Which operators carry a lower bound: 8 electrons in 6 orbitals of nitrous acid with its O1–N bond stretched to 3.20 Å

Nitrous acid (HNO₂, SMILES ON=O, with its heavy atoms numbered from the left), with its O1–N bond stretched from 1.33 to 3.20 Å. Bond lengths in Å: N–O3 1.19; O1–H 0.99. We keep 8 electrons in 6 localized RHF/def2-SVP orbitals, and freeze the other 16. Filled in the mean field: 1 = σ(O1–H), 2 = sp(O1), 3 = p(O1), 4 = σ(O1–N). Empty: 5 = σ*(O1–N–O3), 6 = σ*(O1–H).

Let a_p and b_p remove an up and a down electron from orbital p, and E_pq = a_p†a_q + b_p†b_q. Then H = Σ h_pq E_pq + ½ Σ (pq|rs) (E_pq E_rs − δ_qr E_ps) is defined by these rounded integrals, with h_pq = h_qp and (pq|rs) = (qp|rs) = (rs|pq). Any others are set to zero. That can drop small repulsion integrals, apart from their mean field, which we add to h. With that and the rounding, this H is only a model of the active space. Energies are in millihartree.
h11 = −4885, h22 = −5064, h33 = −4693, h44 = −3523, h55 = −2596, h66 = −3489, h12 = −394, h14 = −13, h16 = −910, h24 = −26, h25 = −16, h26 = 11, h45 = −1369, h46 = −11, h56 = −2
(11|11) = 838, (11|22) = 556, (11|33) = 643, (11|44) = 448, (11|55) = 312, (11|66) = 701, (22|22) = 859, (22|33) = 725, (22|44) = 502, (22|55) = 352, (22|66) = 514, (33|33) = 770, (33|44) = 481, (33|55) = 337, (33|66) = 557, (44|44) = 455, (44|55) = 400, (44|66) = 394, (55|55) = 450, (55|66) = 281, (66|66) = 660
(12|12) = 22, (13|13) = 58, (14|14) = 34, (15|15) = 18, (16|16) = 179, (23|23) = 120, (24|24) = 71, (25|25) = 41, (26|26) = 43, (34|34) = 23, (35|35) = 13, (36|36) = 27, (45|45) = 217, (46|46) = 15, (56|56) = 9
(11|12) = 42, (11|16) = 96, (11|26) = 61, (11|45) = 214, (11|46) = 5, (22|12) = −7, (22|16) = 168, (22|24) = −7, (22|26) = −68, (22|45) = 246, (22|56) = −7, (33|12) = 39, (33|16) = 172, (33|45) = 234, (44|12) = 22, (44|14) = 6, (44|16) = 103, (44|24) = 8, (44|25) = 8, (44|45) = 77, (55|12) = 13, (55|14) = 5, (55|16) = 65, (55|24) = 8, (55|25) = 8, (55|45) = −55, (66|12) = 17, (66|16) = 32, (66|26) = 48, (66|45) = 179, (66|46) = 5
(12|16) = 29, (12|26) = 21, (12|45) = 17, (13|23) = 48, (13|36) = 31, (14|15) = 25, (14|24) = 28, (14|25) = 21, (14|46) = 17, (14|56) = 14, (15|24) = 21, (15|25) = 16, (15|46) = 13, (15|56) = 11, (16|26) = −16, (16|45) = 72, (23|36) = 23, (24|25) = 54, (24|46) = 12, (24|56) = 10, (25|46) = 9, (25|56) = 8, (34|35) = 17, (46|56) = 11

E₀ is the lowest energy of this finite-basis H for 8 electrons with total spin 0. ⟨H⟩ is linear in the moments γ_pq = ⟨E_pq⟩ and Γ(pq|rs) = ⟨E_pq E_rs⟩ − δ_qr γ_ps, the spin-free one- and two-electron reduced density matrices (RDMs). As H is real, we can take the state to be real, with γ_pq = γ_qp and Γ(pq|rs) = Γ(rs|pq) = Γ(qp|sr). Minimizing ⟨H⟩ over all values of the moments that meet a chosen set of necessary conditions is a semidefinite program, and gives a lower bound (the variational 2-RDM method, or bootstrap).

Our operators are the excitations E_pq, the triplet excitations M_pq = √6 b_p†a_q, the singlet pairs S_pq = b_q a_p + b_p a_q, the triplet pairs T_pq = √6 a_q a_p, the hole pairs S† and T†, and c_p = √2 a_p and c†. The square roots only clear fractions. Averaging a state over all directions of its spin leaves γ and Γ unchanged, so we always do so, for trial states too. Then γ and Γ determine the averages of our operators' products. Normal ordering gives
⟨E_pq†E_rs⟩ = δ_pr γ_qs + Γ(qp|rs)
⟨M_pq†M_rs⟩ = 3δ_pr γ_qs − Γ(qp|rs) − 2Γ(qs|rp)
⟨S_pq†S_rs⟩ = Γ(pr|qs) + Γ(ps|qr)
For holes, add 2δ_pq w_rs + 2δ_rs w_pq − δ_ps w_rq − δ_rq w_ps to each Γ(pq|rs), where w = δ − γ.

The N-representability conditions that we impose are:
- Sum rules, two for the number of electrons and one for the total spin: R = Σ γ_pp − 8, R_pq = Σ_r Γ(pq|rr) − 7γ_pq and V_pq = Σ_r Γ(pr|rq) + 2γ_pq are zero.
- Box bounds: 0 ≤ γ_pp ≤ 2, 0 ≤ Γ(pp|qq) ≤ 4, and any other γ is within ±1 and Γ within ±2.
- ⟨A†A⟩ ≥ 0 for each single operator A above.
- The square O†O has ⟨O†O⟩ ≥ 0 for every real combination O of the operators in a chosen basis, so that their moment matrix ⟨A†B⟩ is positive semidefinite. It has a block for each type of operator, and the constant 1 counts as type E. Complete blocks give the P (S, T), Q (S†, T†) and G (E, M) conditions.

This H is small enough to diagonalize, so we do that first. To make a trial state, we take the main kets of the exact lowest state, and optimize and round their amplitudes. This trial state, which we don't normalize, gives an upper bound. In its kets, pq creates the singlet pair a_p†b_q† + a_q†b_p†, and pp creates a_p†b_p†.
ψ = 200|11 22 35 44⟩ − 129|11 22 34 55⟩ − 19|22 35 44 66⟩ + 12|22 34 55 66⟩ − 6|13 22 44 56⟩ + 5|11 22 36 44⟩ − 5|12 35 44 66⟩ + 5|13 22 46 55⟩ − 4|11 35 44 66⟩ + 4|16 22 35 44⟩ − 3|11 22 34 56⟩ + 3|11 34 55 66⟩ + 3|12 34 55 66⟩ − 2|11 22 35 66⟩ + 2|11 23 44 55⟩ + 2|11 25 36 44⟩ − |11 24 36 55⟩
Its energy is U ≈ −20834.824. The orbitals hold 1.98, 2.00, 1.00, 1.71, 1.29 and 0.03 electrons, each rounded separately. By the gap we mean U minus the lower bound, and by a gain or loss a rise or fall of the lower bound. We also use E₀ to judge our progress and decide when to stop.

We start with all 157 operators in the basis. The bound is then −20837.226, and the gap is 2.402. Adding the T1 and T2 conditions as well, ⟨O†O + OO†⟩ ≥ 0 for every cubic O, would leave 0.319. The question is which of our operators the bound needs, if we let the gap grow to a limit of about 22. Choices are made before rounding, and ties or very near ties are broken arbitrarily. Gains, losses and computed bounds follow from the rounded gaps, so a very small gain or loss shows as zero. Moments, matrix entries, weights and other diagnostics are each rounded from unrounded values, so they can disagree in the last digits, or show as zero when small. Numbers are computed in floating point unless they are called proved. Proved bounds are rounded outwards, and the windows between them come from the printed numbers. By the minimizer we mean the optimal moments, taken near their analytic centre if they aren't unique.

Leaving aside the smallest blocks:
block | operators | gap without it | gap with no other block
E | 37 | 98.9 | 88.9
M | 36 | 4.29 | 706
S | 21 | 2.977 | 3699
S† | 21 | 39.6 | 2105
T | 15 | 2.402 | 10257
T† | 15 | 2.692 | 9745

The dual solution is a certificate: it writes ⟨H⟩ as the bound plus nonnegative terms, such as weighted squares. A term's slack is its value in ψ, so the slacks add up to the gap and show where the bound, or ψ, falls short. In a tight certificate, an operator's square can therefore have a large weight only if the operator nearly annihilates ψ. A certificate's split into squares isn't unique, so squares that we quote in different places can come from different splits.

These are some of the certificate's main squares:
weight | operator | slack
203 | M16 + 0.26 M26 − 0.16 M33 − 0.13 M21 + … | 0.28
178 | E16 − 0.46 E55 − 0.39 E26 + 1.05 + … | 0.22
91 | E55 − 0.76 E45 + 0.65 E44 − 1.84 + … | 0.16
78 | S34† + 0.64 S35† + 0.05 S13† + … | 0.04
14 | S45 − 0.79 S55 − 0.32 S44 + 0.1 S56 + … | 0.01
Since M16 puts an electron into the nearly full σ(O1–H), it nearly annihilates ψ, and its square averages to only 0.059 there.
Since E16 puts an electron into the nearly full σ(O1–H), it nearly annihilates ψ, and its square averages to only 0.023 there.
The sum E44 + E55 counts the electrons in σ(O1–N) and σ*(O1–N–O3) together, and that number fluctuates much less than its parts: its variance is 0.0011 in ψ, against 0.21 for E55 alone.

Losses from leaving out sum rules instead: the R_pp → 0.000; the other R_pq → 0.000; the spin rules → 1.56; all but R → 1.66.

We first remove the whole of blocks T, c and c†, which leaves a gap of 2.402. We then try removing each operator in turn, and drop E13, E23, E31, E32, E33, E34, E35, E36, E43, E53, E63, M13, M14, M15, M22, M23, M24, M25, M31, M32, M36, M43, M46, M52, M53, M56, M63, S13, S14, S15, S16, S23, S24, S26, S34, S35, S36, S46, S56, T12†, T16†, T26†, T45† and T56†, which add little. That leaves a gap of 2.508. From here we remove one operator at a time. Removing an operator is like adding an infinite ε to its diagonal entry in the moment matrix. As ε grows, the bound falls at the rate Z, the operator's diagonal entry in the certificate's Gram matrix. But Z shrinks as other operators take over, at first over the range r = −Z/(dZ/dε). So Zr is a rough guide to the loss. It is usually too low, and far too low if the others can't take over fully. One extra solve gives Z and r for every operator, from the interior-point solver's Hessian on the central path at a barrier weight of gap/200. The first time, we try every removal by solving again. After that we try the four with the least Zr, five at random, and those that lost least when last tried. We take the one that loses least, and the tables show it with a random sample of the others that we tried.

Next we remove these, with the gap after each: M34 → 2.510; M35 → 2.510; M42 → 2.514; E42 → 2.521; M51 → 2.529; T46† → 2.542; T14† → 2.551; E22 → 2.564; T15† → 2.579; M55 → 2.596; S25 → 2.614; T24† → 2.634; T25† → 2.634; S46† → 2.659; M64 → 2.691; T13† → 2.724; T23† → 2.748.

With 69 operators left, the gap is 2.748. We try 10 removals, and show 7.
operator | Z | r | Zr | loss
E51 | 0.63 | 0.066 | 0.042 | 0.087
M41 | 0.048 | 0.69 | 0.033 | 0.062
M44 | 3.1 | 0.010 | 0.031 | 0.182
M45 | 2.4 | 0.017 | 0.041 | 0.93
M54 | 0.52 | 0.11 | 0.057 | 0.45
S23† | 180 | 0.0072 | 1.3 | 4.56
S36† | 1.2 | 0.68 | 0.82 | 1.53
We remove M41, which moves an electron from σ(O1–H) to σ(O1–N) and flips its spin.

With 68 operators left, the gap is 2.810. We try 11 removals, and show 8.
operator | Z | r | Zr | loss
1 | 1043 | 0.0020 | 2.1 | 3.40
E41 | 2.4 | 0.021 | 0.050 | 0.085
E51 | 0.64 | 0.066 | 0.042 | 0.085
E64 | 0.070 | 0.80 | 0.056 | 0.106
M33 | 1.1 | 0.045 | 0.050 | 0.47
M44 | 3.1 | 0.010 | 0.031 | 0.184
M45 | 2.4 | 0.017 | 0.041 | 0.91
S34† | 54 | 0.023 | 1.2 | 1.24
We remove E41, which moves an electron from σ(O1–H) to σ(O1–N).
The new minimizer has Γ(14|16) = −0.04 (0.00 in ψ; coefficient 0 in ⟨H⟩). For A = E16, B = E41, C = E51 and D = E61,
⟨A†A⟩ = γ66 + Γ(16|61) = 0.026
⟨A†B⟩ = Γ(14|16) = −0.044, ⟨B†B⟩ = γ11 + Γ(14|41) = 0.283
⟨A†C⟩ = Γ(15|16) = 0.013, ⟨B†C⟩ = Γ(14|51) = −0.445, ⟨C†C⟩ = γ11 + Γ(15|51) = 0.70
⟨A†D⟩ = Γ(16|16) = −0.19, ⟨B†D⟩ = Γ(14|61) = −0.03, ⟨C†D⟩ = Γ(15|61) = −0.04, ⟨D†D⟩ = γ11 + Γ(16|61) = 1.97
So O = A + 0.9B + 0.6C + 0.1D has ⟨O†O⟩ = −0.065, against 0.0058 in ψ.

Next we remove E64, which leaves a gap of 3.00.

With 66 operators left, the gap is 3.00. We try 14 removals, and show 5.
operator | Z | r | Zr | loss
E14 | 6.7 | 0.010 | 0.067 | 0.57
E46 | 11 | 0.010 | 0.11 | 20.55
E51 | 0.15 | 0.38 | 0.057 | 0.16
M11 | 11 | 0.0073 | 0.080 | 0.16
S56† | 0.47 | 0.33 | 0.16 | 0.24
We remove M11, which flips the spin in σ(O1–H).
The new minimizer has Γ(11|12) = −0.0002 (0.0009 in ψ; coefficient 84 in ⟨H⟩, counting every term with this moment). For A = M11, B = M21, C = M12 and D = M61,
⟨A†A⟩ = 3γ11 − 3Γ(11|11) = 0.0058
⟨A†B⟩ = −3Γ(11|12) = 0.0006, ⟨B†B⟩ = 3γ11 − 2Γ(11|22) − Γ(12|21) = 0.005
⟨A†C⟩ = 3γ12 − 3Γ(11|12) = 0.020, ⟨B†C⟩ = −3Γ(12|12) = −0.013, ⟨C†C⟩ = 3γ22 − 2Γ(11|22) − Γ(12|21) = 0.066
⟨A†D⟩ = −3Γ(11|16) = −0.18, ⟨B†D⟩ = −2Γ(11|26) − Γ(12|61) = 0.07, ⟨C†D⟩ = −3Γ(12|16) = 0.01, ⟨D†D⟩ = 3γ11 − 2Γ(11|66) − Γ(16|61) = 5.91
So O = A − 0.6B − 0.4C + 0.04D has ⟨O†O⟩ = −0.013, against 0.0057 in ψ.

Next we remove these, with the gap after each: M12 → 3.25; M21 → 3.41; E52 → 3.56.

With 62 operators left, the gap is 3.56. We try 12 removals, and show 7.
operator | Z | r | Zr | loss
E24 | 20 | 0.0093 | 0.19 | 17.20
E45 | 84 | 0.018 | 1.5 | 115.9
E51 | 0.22 | 0.48 | 0.11 | 0.31
E61 | 2.4 | 0.61 | 1.5 | 3.11
M33 | 0.71 | 0.068 | 0.048 | 0.43
M44 | 2.3 | 0.014 | 0.032 | 0.29
S22 | 0.065 | 2.2 | 0.14 | 0.21
We remove S22, which takes a singlet pair from sp(O1).

Next we remove M65, which leaves a gap of 3.95.

With 60 operators left, the gap is 3.95. We try 11 removals, and show 5.
operator | Z | r | Zr | loss
E15 | 5.0 | 0.0083 | 0.042 | 0.17
E26 | 149 | 0.013 | 1.9 | 3.82
E65 | 0.34 | 0.80 | 0.27 | 0.36
M33 | 0.83 | 0.10 | 0.083 | 0.55
S14† | 76 | 0.029 | 2.2 | 3.38
We remove E15, which moves an electron from σ*(O1–N–O3) to σ(O1–H).
The new minimizer has γ56 = 0.065 (0.031 in ψ; coefficient −4 in ⟨H⟩). For A = E15, B = E16 and C = E61,
⟨A†A⟩ = γ55 + Γ(15|51) = 0.004
⟨A†B⟩ = γ56 + Γ(15|61) = 0.016, ⟨B†B⟩ = γ66 + Γ(16|61) = 0.027
⟨A†C⟩ = Γ(15|16) = 0.01, ⟨B†C⟩ = Γ(16|16) = −0.20, ⟨C†C⟩ = γ11 + Γ(16|61) = 1.97
So O = A − 0.9B − 0.1C has ⟨O†O⟩ = −0.021, against 0.017 in ψ.

With 59 operators left, the gap is 4.12. We try 16 removals, and show 8.
operator | Z | r | Zr | loss
E25 | 14 | 0.010 | 0.14 | 0.40
E56 | 22 | 0.036 | 0.79 | 10.78
E62 | 0.46 | 1.2 | 0.55 | 0.77
M33 | 0.77 | 0.13 | 0.10 | 0.52
M44 | 2.5 | 0.027 | 0.068 | 0.43
S12 | 0.16 | 0.92 | 0.15 | 0.18
S23† | 206 | 0.023 | 4.7 | 64.4
S33† | 38 | 0.0063 | 0.24 | 616
We remove S12, which takes a singlet pair from σ(O1–H) and sp(O1).
The new minimizer has Γ(46|56) = −0.04 (0.00 in ψ; coefficient 22 in ⟨H⟩) and Γ(16|16) = −0.198 (−0.186 in ψ; coefficient 179 in ⟨H⟩). For A = S66, B = S11, C = S45 and D = S12,
⟨A†A⟩ = 2Γ(66|66) = 0.05201
⟨A†B⟩ = 2Γ(16|16) = −0.3967, ⟨B†B⟩ = 2Γ(11|11) = 3.946
⟨A†C⟩ = 2Γ(46|56) = −0.0837, ⟨B†C⟩ = 2Γ(14|15) = 0.009, ⟨C†C⟩ = Γ(44|55) + Γ(45|54) = 0.986
⟨A†D⟩ = 2Γ(16|26) = 0.1151, ⟨B†D⟩ = 2Γ(11|12) = −0.001, ⟨C†D⟩ = Γ(14|25) + Γ(15|24) = −0.003, ⟨D†D⟩ = Γ(11|22) + Γ(12|21) = 1.98
So O = A + 0.1B + 0.1C − 0.06D has ⟨O†O⟩ = −0.0012, against 0.011 in ψ.

Next we remove E51, which leaves a gap of 4.54.

With 57 operators left, the gap is 4.54. We try 12 removals, and show 5.
operator | Z | r | Zr | loss
E54 | 43 | 0.038 | 1.6 | 91.8
M44 | 2.3 | 0.030 | 0.069 | 0.56
M54 | 0.44 | 0.26 | 0.11 | 1.19
S11 | 0.27 | 1.0 | 0.27 | 0.36
S56† | 0.48 | 0.42 | 0.20 | 0.36
We remove S56†, which puts a singlet pair into σ*(O1–N–O3) and σ*(O1–H).
The new minimizer has Γ(15|66) = 0.59 (0.00 in ψ; coefficient 0 in ⟨H⟩) and γ15 = −0.27 (0.00 in ψ; coefficient 0 in ⟨H⟩). For A = S16† and B = S56†,
⟨A†A⟩ = 2 − γ11 − γ66 + Γ(11|66) + Γ(16|61) = 0.00
⟨A†B⟩ = −γ15 + Γ(15|66) + Γ(16|65) = 0.86, ⟨B†B⟩ = 2 − γ55 − γ66 + Γ(55|66) + Γ(56|65) = 0.72
So O = A − 0.7B has ⟨O†O⟩ = −0.85, against 0.35 in ψ.

Next we remove these, with the gap after each: S11 → 5.26; T36† → 5.72.

With 54 operators left, the gap is 5.72. We try 12 removals, and show 8.
operator | Z | r | Zr | loss
E12 | 17 | 0.033 | 0.56 | 0.68
E25 | 19 | 0.012 | 0.23 | 26.9
M33 | 0.71 | 0.16 | 0.11 | 0.63
M44 | 2.2 | 0.035 | 0.077 | 24.13
S45 | 39 | 0.013 | 0.51 | 0.51
S16† | 193 | 0.014 | 2.7 | 222.4
S33† | 60 | 0.039 | 2.3 | 794
S45† | 60 | 0.010 | 0.60 | 539
We remove S45, which takes a singlet pair from σ(O1–N) and σ*(O1–N–O3).
The new minimizer has Γ(44|55) = 1.903 (2.00 in ψ), Γ(55|55) = 0.543 (0.59 in ψ), Γ(44|44) = 1.42, Γ(44|45) = 0.441, Γ(45|45) = −0.017, Γ(45|54) = −0.943 and Γ(45|55) = 0.444. For O = S45 − 0.8 S55 − 0.3 S44,
⟨O†O⟩ = [Γ(44|55) + Γ(45|54)] + 1.28Γ(55|55) + 0.18Γ(44|44) − 3.2Γ(45|55) − 1.2Γ(44|45) + 0.96Γ(45|45) = 0.960 + 0.695 + 0.256 − 1.421 − 0.529 − 0.016 = −0.055, against 0.0031 in ψ.

Next we remove these, with the gap after each: S55 → 6.24; S44 → 6.32.

With 51 operators left, the gap is 6.32. We try 8 removals, and show 7.
operator | Z | r | Zr | loss
E55 | 154 | 0.54 | 83 | 351
E61 | 3.8 | 0.95 | 3.6 | 6.63
M44 | 6.4 | 0.030 | 0.19 | 24.3
S33 | 0.54 | 0.28 | 0.15 | 0.19
S66 | 2.9 | 0.045 | 0.13 | 0.19
S55† | 7.4 | 0.58 | 4.3 | 256.3
S66† | 1.2 | 1.9 | 2.3 | 35.3
We remove S33, which takes a singlet pair from p(O1). That makes S66† matter more: its loss rises from 35.3 to 86.8.
The new minimizer has Γ(36|36) = −0.099 (0.00 in ψ; coefficient 27 in ⟨H⟩), Γ(33|33) = 0.08 and Γ(66|66) = 0.03. For O = S66 + 0.8 S33,
⟨O†O⟩ = 2Γ(66|66) + 1.28Γ(33|33) + 3.2Γ(36|36) = 0.060 + 0.102 − 0.317 = −0.155, against 0.042 in ψ.

Next we remove S66, which leaves a gap of 6.51.

With 49 operators left, the gap is 6.51. We try 12 removals, and show 7.
operator | Z | r | Zr | loss
E12 | 16 | 0.025 | 0.40 | 0.62
E24 | 28 | 0.021 | 0.59 | 17.41
M33 | 1.5 | 0.12 | 0.18 | 0.67
M44 | 6.7 | 0.028 | 0.19 | 24.2
M45 | 3.8 | 0.052 | 0.20 | 4.53
S35† | 41 | 0.52 | 21 | 20.16
S45† | 55 | 0.094 | 5.2 | 609
We remove E12, which moves an electron from sp(O1) to σ(O1–H). That makes E11 matter more: its loss rises from 8.78 to 38.0.
The new minimizer has Γ(12|65) = −0.023 (0.000 in ψ; coefficient 0 in ⟨H⟩) and Γ(45|65) = 0.05 (0.01 in ψ; coefficient 0 in ⟨H⟩). For A = E56, B = E12, C = E46 and D = E45,
⟨A†A⟩ = γ66 + Γ(56|65) = 0.026
⟨A†B⟩ = Γ(12|65) = −0.0230, ⟨B†B⟩ = γ22 + Γ(12|21) = 0.028
⟨A†C⟩ = Γ(46|65) = −0.0112, ⟨B†C⟩ = Γ(12|64) = 0.000, ⟨C†C⟩ = γ66 + Γ(46|64) = 0.011
⟨A†D⟩ = Γ(45|65) = 0.052, ⟨B†D⟩ = Γ(12|54) = 0.011, ⟨C†D⟩ = γ56 + Γ(45|64) = 0.005, ⟨D†D⟩ = γ55 + Γ(45|54) = 0.30
So O = A + 0.7B + 0.6C − 0.2D has ⟨O†O⟩ = −0.015, against 0.023 in ψ.

Next we remove these, with the gap after each: M33 → 7.65; M66 → 8.25.

With 46 operators left, the gap is 8.25. We try 11 removals, and show 7.
operator | Z | r | Zr | loss
E25 | 14 | 0.021 | 0.29 | 27.0
E65 | 0.66 | 2.2 | 1.5 | 5.34
M44 | 0.45 | 0.15 | 0.068 | 24.2
M62 | 0.10 | 3.3 | 0.33 | 0.64
S14† | 105 | 0.060 | 6.3 | 107.4
T34† | 22 | 0.041 | 0.90 | 0.89
T35† | 15 | 0.056 | 0.84 | 0.89
We remove M62, which moves an electron from sp(O1) to σ*(O1–H) and flips its spin.
The new minimizer has Γ(16|26) = 0.09 (0.05 in ψ; coefficient −32 in ⟨H⟩) and Γ(16|16) = −0.22 (−0.19 in ψ; coefficient 179 in ⟨H⟩). For A = M16, B = M26, C = M61 and D = M62,
⟨A†A⟩ = 3γ66 − 2Γ(11|66) − Γ(16|61) = 0.080
⟨A†B⟩ = −2Γ(12|66) − Γ(16|62) = −0.027, ⟨B†B⟩ = 3γ66 − 2Γ(22|66) − Γ(26|62) = 0.013
⟨A†C⟩ = −3Γ(16|16) = 0.668, ⟨B†C⟩ = −3Γ(16|26) = −0.257, ⟨C†C⟩ = 3γ11 − 2Γ(11|66) − Γ(16|61) = 5.88
⟨A†D⟩ = −3Γ(16|26) = −0.26, ⟨B†D⟩ = −3Γ(26|26) = 0.18, ⟨C†D⟩ = 3γ12 − 2Γ(12|66) − Γ(16|62) = 0.01, ⟨D†D⟩ = 3γ22 − 2Γ(22|66) − Γ(26|62) = 5.88
So O = A − 0.8B − 0.15C + 0.07D has ⟨O†O⟩ = −0.026, against 0.015 in ψ.

Next we remove these, with the gap after each: T34† → 9.69; T35† → 9.69; E62 → 13.29; M61 → 16.19; M45 → 20.97.

Every removal that we try now would take the gap past our limit, so we stop. A check of all the removals shows that the cheapest, of E61, would raise it to 45.4. We end with these 40 operators, for which the bound is −20855.79 and the gap is 20.97:
Block E: 1, E11, E14, E16, E21, E24, E25, E26, E44, E45, E46, E54, E55, E56, E61, E65, E66
Block M: M16, M26, M44, M54
Block S†: all but S46† and S56†

Losses don't add. Two operators that can stand in for each other lose more together than the sum, and two that need each other lose less. We try a random 40 of the 514 pairs that share an orbital or a block. These are the three that lose most relative to the sum, the two that lose least, and three more at random:
A | B | without A | without B | without both
E14 | E61 | 76.8 | 24.4 | 102.5
E44 | E66 | 291 | 215.3 | 416
E45 | E54 | 260.9 | 204.2 | 973
E54 | E61 | 204.2 | 24.4 | 431
E56 | S45† | 52.1 | 610 | 748
E65 | S35† | 96.6 | 32.4 | 128.1
M26 | S26† | 38.6 | 218.8 | 403
S15† | S25† | 176.8 | 276.4 | 301

The sum-of-squares certificate for the conditions that we chose, rounded to rational numbers and verified in exact arithmetic, proves E₀ ≥ −20855.80. These are some of its main squares:
weight | operator | slack
310 | E16 − 0.61 E11 − 0.42 E66 + 1.54 + … | 2.8
166 | E21 + 0.59 E11 + 0.17 E44 − 1.46 + … | 1.2
139 | E55 − 0.78 E45 + 0.67 E44 − 1.43 + … | 0.9
136 | S11† + 0.56 S16† + 0.42 S26† + 0.16 S66† + … | 1.1
106 | S34† + 0.64 S35† + … | 0.1
32 | M16 + 0.69 M26 − 0.21 M54 − 0.1 M44 | 2.1
The sum E11 + E66 counts the electrons in σ(O1–H) and σ*(O1–H) together, and that number fluctuates much less than its parts: its variance is 0.0041 in ψ, against 0.039 for E11 alone.

With the trial state, we have proved −20855.80 ≤ E₀ ≤ −20834.82, a window of 20.98. Our earlier diagonalization gave E₀ ≈ −20835.14, so the lower bound is off by 20.66 and the upper by 0.32.